A sum of squares for three coupled anharmonic coordinates

(a) A particle in three dimensions has H = −∇² + V with V = x⁴/2 + 2x²y² + z⁴/4 − x²z/2 + x²/2 + 9y² (ħ²/2m = 1). E₀ is its lowest energy. Enclose E₀ between a sum of squares and a Gaussian.
(b) As in (a), with V = x⁴/2 + 2x²y² + z⁴/4 − x²z + x²/2 + 9y².
(c) As in (a), with V = x⁴/2 + 2x²y² + z⁴/4 − 2x²z + x²/2 + 9y².

Bounds are rounded outwards (lower ones down, upper ones up). Gaps and percentages come from the rounded numbers as printed.

(a) For any real vector field W, H = ΣAᵢ†Aᵢ + U with Aᵢ = ∂ᵢ + Wᵢ and U = V + div W − |W|². So E₀ ≥ min U.

W = (2x/3, 2y/3, 2z/3) has div W = 2 and |W|² = 4x²/9 + 4y²/9 + 4z²/9, so
  U = x⁴/2 + 2x²y² + z⁴/4 − x²z/2 + x²/18 + 77y²/9 − 4z²/9 + 2
    = (1/2)(x² − z²/4 − 7/36)² + (7/32)(z² − 71/63)² + 2x²y² + (1/4)(xz − x)² + 77y²/9 + 3863/2268
and E₀ ≥ 3863/2268 > 1.703.

W = (2x/3, 3y, 2z/3) has div W = 13/3 and |W|² = 4x²/9 + 9y² + 4z²/9, so
  U = x⁴/2 + 2x²y² + z⁴/4 − x²z/2 + x²/18 − 4z²/9 + 13/3
    = (1/2)(x² − z²/4 − 7/36)² + (7/32)(z² − 71/63)² + 2x²y² + (1/4)(xz − x)² + 9155/2268
and E₀ ≥ 9155/2268 > 4.036.

W = (x, 3y, z/2 − 1/4) has div W = 9/2 and |W|² = x² + 9y² + z²/4 − z/4 + 1/16, so
  U = x⁴/2 + 2x²y² + z⁴/4 − x²z/2 − x²/2 − z²/4 + z/4 + 71/16
    = (1/2)(x² − z/2 − 1/2)² + (1/4)(z² − 3/4)² + 2x²y² + 267/64
and E₀ ≥ 267/64 > 4.171.

W = (x, 3y, 3z/5 − 2x²/5) has div W = 23/5 and |W|² = 4x⁴/25 − 12x²z/25 + x² + 9y² + 9z²/25, so
  U = 17x⁴/50 + 2x²y² + z⁴/4 − x²z/50 − x²/2 − 9z²/25 + 23/5
    = (17/50)(x² − z²/68 − 3/4)² + (3399/13600)(z² − 833/1133)² + 2x²y² + (1/100)(xz − x)² + 96841/22660
and E₀ ≥ 96841/22660 > 4.273.

Upper bound. Let ψ² be Gaussian with variances (α, β, δ) and mean (0, 0, z₀), so that its kinetic energy is 1/(4α) + 1/(4β) + 1/(4δ). Here ⟨V⟩ = 3α²/2 + 2αβ + z₀⁴/4 + 3z₀²δ/2 + 3δ²/4 − z₀α/2 + α/2 + 9β. With α = 1/3, β = 1/6, δ = 1/2 and z₀ = 1/6, E₀ ≤ (3/4 + 3/2 + 1/2) + (1/6 + 1/9 + 1081/5184 − 1/36 + 1/6 + 3/2) = 25273/5184 < 4.876.

So 4.273 ≤ E₀ ≤ 4.876, a gap of 12% of the zero-point energy. Numerically (uncertified) E₀ ≈ 4.8284. On the same scale the lower bounds 1.703, 4.036, 4.171 and 4.273 miss it by 65%, 16%, 14% and 12%, and the upper by 0.99%.

(b) W = (x/2, y/2, z/2) has div W = 3/2 and |W|² = x²/4 + y²/4 + z²/4, so
  U = x⁴/2 + 2x²y² + z⁴/4 − x²z + x²/4 + 35y²/4 − z²/4 + 3/2
    = (1/2)(x² − z²/2 − 1/4)² + (1/8)(z² − 3/2)² + 2x²y² + (1/2)(xz − x)² + 35y²/4 + 19/16
and E₀ ≥ 19/16 > 1.18.

W = (x/2, 3y, z/2) has div W = 4 and |W|² = x²/4 + 9y² + z²/4, so
  U = x⁴/2 + 2x²y² + z⁴/4 − x²z + x²/4 − z²/4 + 4
    = (1/2)(x² − z²/2 − 1/4)² + (1/8)(z² − 3/2)² + 2x²y² + (1/2)(xz − x)² + 59/16
and E₀ ≥ 59/16 > 3.68.

W = (3x/4, 3y, z/2 − 1/4) has div W = 17/4 and |W|² = 9x²/16 + 9y² + z²/4 − z/4 + 1/16, so
  U = x⁴/2 + 2x²y² + z⁴/4 − x²z − x²/16 − z²/4 + z/4 + 67/16
    = (1/2)(x² − z²/5 − 3z/5 − 21/80)² + (23/100)(z² − 6z/23 − 201/184)² + 2x²y² + (1/5)(xz − x)² + (1/230)(z − 71/16)² + 971/256
and E₀ ≥ 971/256 > 3.79.

W = (4x/5, 3y, 4z/5 − 3x²/5) has div W = 23/5 and |W|² = 9x⁴/25 − 24x²z/25 + 16x²/25 + 9y² + 16z²/25, so
  U = 7x⁴/50 + 2x²y² + z⁴/4 − x²z/25 − 7x²/50 − 16z²/25 + 23/5
    = (7/50)(x² − z/7 − 15/28)² + (1/4)(z² − 13/10)² + 2x²y² + x²/100 + (1/140)(z − 3/2)² + 3297/800
and E₀ ≥ 3297/800 > 4.12.

Upper bound. Here ⟨V⟩ = 3α²/2 + 2αβ + z₀⁴/4 + 3z₀²δ/2 + 3δ²/4 − z₀α + α/2 + 9β. With α = 1/3, β = 1/6, δ = 1/2 and z₀ = 1/4, E₀ ≤ (3/4 + 3/2 + 1/2) + (1/6 + 1/9 + 241/1024 − 1/12 + 1/6 + 3/2) = 44665/9216 < 4.85.

So 4.12 ≤ E₀ ≤ 4.85, a gap of 15% of the zero-point energy. Numerically (uncertified) E₀ ≈ 4.776. On the same scale the lower bounds 1.18, 3.68, 3.79 and 4.12 miss it by 75%, 23%, 21% and 14%, and the upper by 1.5%.

(c) W = (0, 3y, 0) has div W = 3 and |W|² = 9y², so
  U = x⁴/2 + 2x²y² + z⁴/4 − 2x²z + x²/2 + 3
    = (1/2)(x² − z²/3 − 2z/3 − 5/6)² + (7/36)(z² − 4z/7 − 17/7)² + 2x²y² + (1/3)(xz − 2x)² + (8/21)(z − 23/16)² + 23/32
and E₀ ≥ 23/32 > 0.71.

W = (x/4, 3y, z/2 − 1) has div W = 15/4 and |W|² = x²/16 + 9y² + z²/4 − z + 1, so
  U = x⁴/2 + 2x²y² + z⁴/4 − 2x²z + 7x²/16 − z²/4 + z + 11/4
    = (1/2)(x² − z²/3 − 2z/3 − 43/48)² + (7/36)(z² − 4z/7 − 127/56)² + 2x²y² + (1/3)(xz − 2x)² + (1/21)(z − 17/16)² + 663/512
and E₀ ≥ 663/512 > 1.29.

W = (0, 3y, 7z/6 − 2x²/3) has div W = 25/6 and |W|² = 4x⁴/9 − 14x²z/9 + 9y² + 49z²/36, so
  U = x⁴/18 + 2x²y² + z⁴/4 − 4x²z/9 + x²/2 − 49z²/36 + 25/6
    = (1/18)(x² − 15z²/16 − z/4 + 3/4)² + (103/512)(z² − 20z/309 − 3052/927)² + 2x²y² + (5/48)(xz − 2x)² + (277/7416)(z − 722/831)² + 86455/44874
and E₀ ≥ 86455/44874 > 1.92.

Upper bound. Here ⟨V⟩ = 3α²/2 + 2αβ + z₀⁴/4 + 3z₀²δ/2 + 3δ²/4 − 2z₀α + α/2 + 9β. With α = 1/3, β = 1/6, δ = 2/3 and z₀ = 1/3, E₀ ≤ (3/4 + 3/2 + 3/8) + (1/6 + 1/9 + 145/324 − 2/9 + 1/6 + 3/2) = 3107/648 < 4.80.

So 1.92 ≤ E₀ ≤ 4.80, a gap of 43% of the zero-point energy (6.63). Numerically (uncertified) E₀ ≈ 4.433. On the same scale the lower bounds 0.71, 1.29 and 1.92 miss it by 56%, 47% and 38%, and the upper by 5.5%.